Boundary terms in a cluster bound for the spinless t–V model on the zigzag ladder at n = 1/4

Spinless fermions move on an infinite one-dimensional lattice. The bonds are of two types:
  α (first neighbours): j–(j+1), with t = 1, V = 6
  β (second neighbours): j–(j+2), with t = 0.8, V = 4.8
Each site has four bonds.

  H = Σ_bonds [−t T_ij + V n_i n_j],

with T_ij = c†_i c_j + h.c. and n_i = c†_i c_i. There are n = 1/4 fermions per site, and e is the ground-state energy per site.

Take 8 consecutive sites, numbered 1 to 8. Which equalities between the means of equivalent operators raise its lower bound on e most, starting from equal weights?

Bounds are rounded outwards (lower ones down, upper ones up). Gaps and percentages come from the printed numbers.

Averaging a ground state over the lattice's symmetries keeps its energy and gives equivalent terms equal means. So if a cluster operator h has the same total coefficient, for each type of term, as one cell of H − μ Σ n_i, then e − 0.25μ = ⟨h⟩, which is at least the lowest level λ of h over all sectors of particle number. Each bound has its own best μ, and a cluster's means refer to a mixture of the lowest states of h with the right density. The cluster has the bonds α 12 23 34 45 56 67 78, β 13 24 35 46 57 68. Equal weights give
  h = −(1/7)(T_12 + T_23 + T_34 + T_45 + T_56 + T_67 + T_78) − (2/15)(T_13 + T_24 + T_35 + T_46 + T_57 + T_68) + (6/7)(n_1 n_2 + n_2 n_3 + n_3 n_4 + n_4 n_5 + n_5 n_6 + n_6 n_7 + n_7 n_8) + 0.8(n_1 n_3 + n_2 n_4 + n_3 n_5 + n_4 n_6 + n_5 n_7 + n_6 n_8) − μ[0.125(n_1 + n_2 + n_3 + n_4 + n_5 + n_6 + n_7 + n_8)],
and e ≥ −0.6977 at μ ≈ 0.00. The largest sector has 70 states. Some of the means that should agree are (uncertified)
  T_12 0.579, T_23 0.595, T_34 0.339, T_45 0.185;
  T_13 0.519, T_24 0.339, T_35 0.163;
  n_1 0.263, n_2 0.327, n_3 0.284, n_4 0.127.

Upper bounds come from trial states. Uncorrelated sites, filled at random, have energy 0.675. A Hartree–Fock state in a quadrupled cell (densities that differ by up to 0.28 on equivalent sites) gives e ≤ −0.4964. Matrix-product states of bond dimension 16 and 40 give e ≤ −0.5491 and −0.5493. A gap is the distance from a lower bound to −0.5493, relative to the energy 0.675 + 0.5493 = 1.2243 gained over the uncorrelated sites.

If operators F and G are equivalent in the lattice, a multiple of F − G may be added to h, and the best one forces ⟨F⟩ = ⟨G⟩. Below, operators are averaged over the permutations generated by (1 8)(2 7)(3 6)(4 5). For the five types of operator whose means disagree most, among simple ones on up to three orbitals, imposing just the most violated relation gives
  T_23 − T_45, with mean 0.410: e ≥ −0.6613;
  T_13 − T_35, with mean 0.356: e ≥ −0.6370;
  T_14 − T_36, with mean 0.235: e ≥ −0.6722;
  n_2 − n_4, with mean 0.200: e ≥ −0.6704;
  n_3 T_67 − n_1 T_45, with mean 0.134: e ≥ −0.6822.
Each step below makes such trials and keeps the best, reoptimizing all coefficients.
step | F | G | ⟨F⟩, ⟨G⟩ before | both after | lower bound | its rise as a share of the starting gap
1 | T_13 | T_35 | 0.519, 0.163 | 0.285 | −0.6370 | 41%
2 | T_12 | T_45 | 0.515, 0.376 | 0.473 | −0.6262 | 7.3%
3 | T_45 | T_34 | 0.473, 0.405 | 0.435 | −0.6224 | 2.6%
4 | n_2 T_56 | n_1 T_45 | 0.182, 0.123 | 0.149 | −0.6203 | 1.4%
5 | n_2 T_36 | n_1 T_25 | 0.035, 0.019 | 0.027 | −0.6191 | 0.8%
6 | T_25 | T_36 | 0.162, 0.139 | 0.151 | −0.6181 | 0.7%
7 | T_26 | T_15 | 0.003, −0.017 | −0.002 | −0.6175 | 0.4%
8 | n_1 | n_2 | 0.256, 0.240 | 0.250 | −0.6168 | 0.5%
9 | n_1 T_35 | n_3 T_57 | 0.065, 0.062 | 0.064 | −0.6167 | 0.1%

Steps 4, 5, 6, 7 and 9 bring in operators that h did not contain. Rounded to three decimals, the final certificate, at μ = 0.52, adds to h
  0.263(T_13 − T_35) + 0.206(T_12 − T_45) + 0.137(T_45 − T_34) + 0.128(n_2 T_56 − n_1 T_45) + 0.509(n_2 T_36 − n_1 T_25) + 0.157(T_25 − T_36) + 0.102(T_26 − T_15) + 0.094(n_1 − n_2) + 0.05(n_1 T_35 − n_3 T_57).
With 0, 1, 2, … fermions the lowest levels are about 0.00, −0.746, −0.747, −0.699, 0.26, 1.64, 3.60, 6.50, 10.28. The proved minimum gives e ≥ −0.7467 + 0.52 × 0.25 = −0.6167.

Optimizing the weights of H's terms imposes 13 relations and gives −0.6170. Whole families add to that:
family | more relations | lower bound | share of that gap closed
+ T_ij | 4 | −0.6167 | 0.4%
+ n_i n_j | 4 | −0.6167 | 0.4%
+ n_k T_ij | 51 | −0.6167 | 0.4%
+ the families on up to two orbitals together | 8 | −0.6167 | 0.4%
+ the families on up to three orbitals together | 75 | −0.6167 | 0.4%
The single families' largest mismatches at the optimized weights are T_25 0.157 against T_36 0.153; n_2 n_6 0.088 against n_1 n_5 0.081; n_1 T_46 0.137 against n_2 T_57 0.129.
The family n_k n_i n_j, with 16 relations, gains next to nothing alone and has no row. The last row took <0.1 s from a warm start, and the nine chosen relations reach 100% of its gain over their starting point.

The gap 0.0674 of the best bound splits among the terms of H by the difference of their uncertified means:
term | coefficient per site | mean in the bound | in the best trial state | part of the gap
T_ij on α bonds | −1 | 0.44060 | 0.42004 | 0.021
n_i n_j on α bonds | 6 | 0.00264 | 0.00319 | 0.003
T_ij on β bonds | −0.8 | 0.31445 | 0.27069 | 0.035
n_i n_j on β bonds | 4.8 | 0.01244 | 0.01418 | 0.008

Result: −0.6167 ≤ e ≤ −0.5493, a gap of 5.5%. The lower bound comes from step 9, as worked above. The best mean-field energy found, −0.4964, is too high by 0.0529 to 0.1203.